Stretching zero-point energy of thioacetyl chloride

Consider the 6 bonds of thioacetyl chloride (SMILES CC(=S)Cl), leaving out all other motion: 1 is C–C (1.500 Å, a = 1.82 Å⁻¹); 2 is C–S (1.614 Å, a = 1.81 Å⁻¹); 3 is C–Cl (1.775 Å, a = 1.88 Å⁻¹); 4 and 5 are C–H (1.103 Å, a = 1.93 Å⁻¹); 6 is C–H (1.097 Å, a = 1.92 Å⁻¹). With Δrᵢ a bond's extension and aᵢ its Morse parameter, let xᵢ = aᵢΔrᵢ ∈ ℝ, pᵢ = −i∂/∂xᵢ and yᵢ = 1 − exp(−xᵢ). Wilson's kinetic matrix and B3LYP/def2-SVP force constants, rounded and without couplings under 0.4%, give symmetric matrices g and f. In cm⁻¹, H = p·gp + y·fy, with

p·gp = 9.31p₁² + 6.33p₂² + 6.67p₃² + 67.5(p₄² + p₅²) + 66.8p₆² − 5.6p₁p₂ − 3.5(p₁p₃ + p₄p₆ + p₅p₆) − 3.4(p₁p₄ + p₁p₅ + p₁p₆) − 5.1p₂p₃ − 3p₄p₅,
y·fy = 35600y₁² + 51800y₂² + 20100y₃² + 35500(y₄² + y₅²) + 37300y₆² + 5300y₁y₂ + 4900y₁y₃ + 1300(y₁y₄ + y₁y₅) + 390y₁y₆ + 11000y₂y₃ + 370y₄y₅.

Bound its lowest eigenvalue E. All claims are about this model, not about experiment.

Bounds, including any figure marked "at least", are rounded outwards (lower ones down, upper ones up); within lower bounds, ε and d·η/2 are rounded up, and the bonds' energies down. The percentages below come from the printed numbers.

Uncoupled, each bond would be a Morse oscillator with energy √(gᵢᵢfᵢᵢ) − gᵢᵢ/4, in all 573.377 + 571.038 + 364.484 + 2·1531.108 + 1561.793 = 6132.908. Since |2gᵢⱼpᵢpⱼ| ≤ ε(gᵢᵢpᵢ² + gⱼⱼpⱼ²) for ε = |gᵢⱼ|/√(gᵢᵢgⱼⱼ), and likewise for f, paying for the cross terms leaves the shares (0.207, 0.242, 0.384, 0.882, 0.882, 0.877) of the gᵢᵢ and (0.802, 0.767, 0.737, 0.975, 0.975, 0.994) of the fᵢᵢ. So E ≥ 234.08 + 246.31 + 194.14 + 2·1420.61 + 1459.14 = 4974.89, and with one quantum in bond 3 the next level is at least 5359.34.

Completing a square with any vector field F(x) gives p·gp ≥ div F − F·g⁻¹F. Take F = N(y − η) for a matrix N with diagonal d, so that div F = Σdᵢ(1 − yᵢ), and put η = f⁻¹d/2. What remains is a quadratic form, and

E ≥ tr N − d·η/2 whenever f − Nᵀg⁻¹N ⪰ 0.

For N = diag(316.6, 333.1, 215.5, 1470.9, 1470.9, 1489.4) that matrix has the pivots 20100, 20800, 8620, 2770, 2250, 8.76, and E ≥ 5296.4 − 46.48. The choice N = √(gf) makes the matrix vanish. Its trace is half the sum of the harmonic frequencies 578.5, 969.3, 1293.6, 3039.6, 3122.0, 3185.6, which before their rounding is at least 6094.29. It has d = (550.52, 540.66, 330.73, 1547.25, 1547.25, 1577.89) and η = (0.00608, 0.00424, 0.00633, 0.0216, 0.0216, 0.0211), whose unrounded values give d·η/2 ≤ 53.90.

From above, take the product of exp(−bᵢ(1 − mᵢ)xᵢ + bᵢyᵢ), with b = (61.84, 90.46, 54.9, 22.93, 22.93, 23.63) and means ⟨y⟩ = m = (0.00636, 0.00445, 0.00712, 0.0216, 0.0216, 0.0211). Its energy is 3039.79 (kinetic) + 3040.15 (variances) + 54.52 (m·fm). Ritz's method multiplies it by polynomials in y. Each distance below is to the best opposite bound, 6040.39 or 6040.73, relative to the anharmonic correction 53.90.

method | bound | distance | time
N diagonal | ≥ 5249.92 | 1470% | 30 ms
N on bonds that meet (24 entries) | ≥ 6038.7 | 3.8% | 40 ms
N full (36 entries) | ≥ 6040.39 | 0.63% | 10 ms
degree 0 (1 function) | ≤ 6134.5 | 175% | 40 ms
degree 2 (28 functions) | ≤ 6051.4 | 20% | 40 ms
degree 4 (210 functions) | ≤ 6042.1 | 3.2% | 60 ms
degree 6 (924 functions) | ≤ 6040.91 | 0.96% | 100 ms
degree 8 (3003 functions) | ≤ 6040.73 | 0.63% | 200 ms

Temple's inequality cannot start, since 5359.34 is 681 below the trial energy. So 6040.39 ≤ E ≤ 6040.73 for thioacetyl chloride, and the uncoupled value is too high by at least 92.

Forcing some entries of N to zero, and maximizing its trace again, shows what the 5 kinds of pair with the largest |NᵢⱼNⱼᵢ| are worth; the loss is the fall in the lower bound. Couplings are relative to the geometric mean of the diagonal, and the correlation of the y's is the Ritz state's.

pairs | bonds | in g | in f | correlation | loss
(1,2) | C–C, C–S | −0.365 | 0.062 | −0.217 | 190
(2,3) | C–S, C–Cl | −0.392 | 0.170 | −0.295 | 130
(1,3) | C–C, C–Cl | −0.222 | 0.092 | −0.173 | 90
(1,6) | C–C, C–H | −0.068 | 0.005 | −0.034 | 33
(4,6) (5,6) | C–H, C–H | −0.026 | 0 | −0.013 | 57

For other masses, recalculate the full N, and the Ritz value at degree 8 with b and m adapted to the new g. A deuteron on bond 4 makes g₄₄ = 36.37 and 5635.09 ≤ E ≤ 5635.43. A deuteron on bond 6 makes g₆₆ = 35.99 and 5626.96 ≤ E ≤ 5627.30. In this model deuterium therefore prefers bond 6 (C–H), by at least 7.7 cm⁻¹.

Gaps and ratios use the printed bounds unless stated. Intermediate decimals and uncertified values are each rounded from full precision. The final lower bound is that of the full N, kept to eight decimals.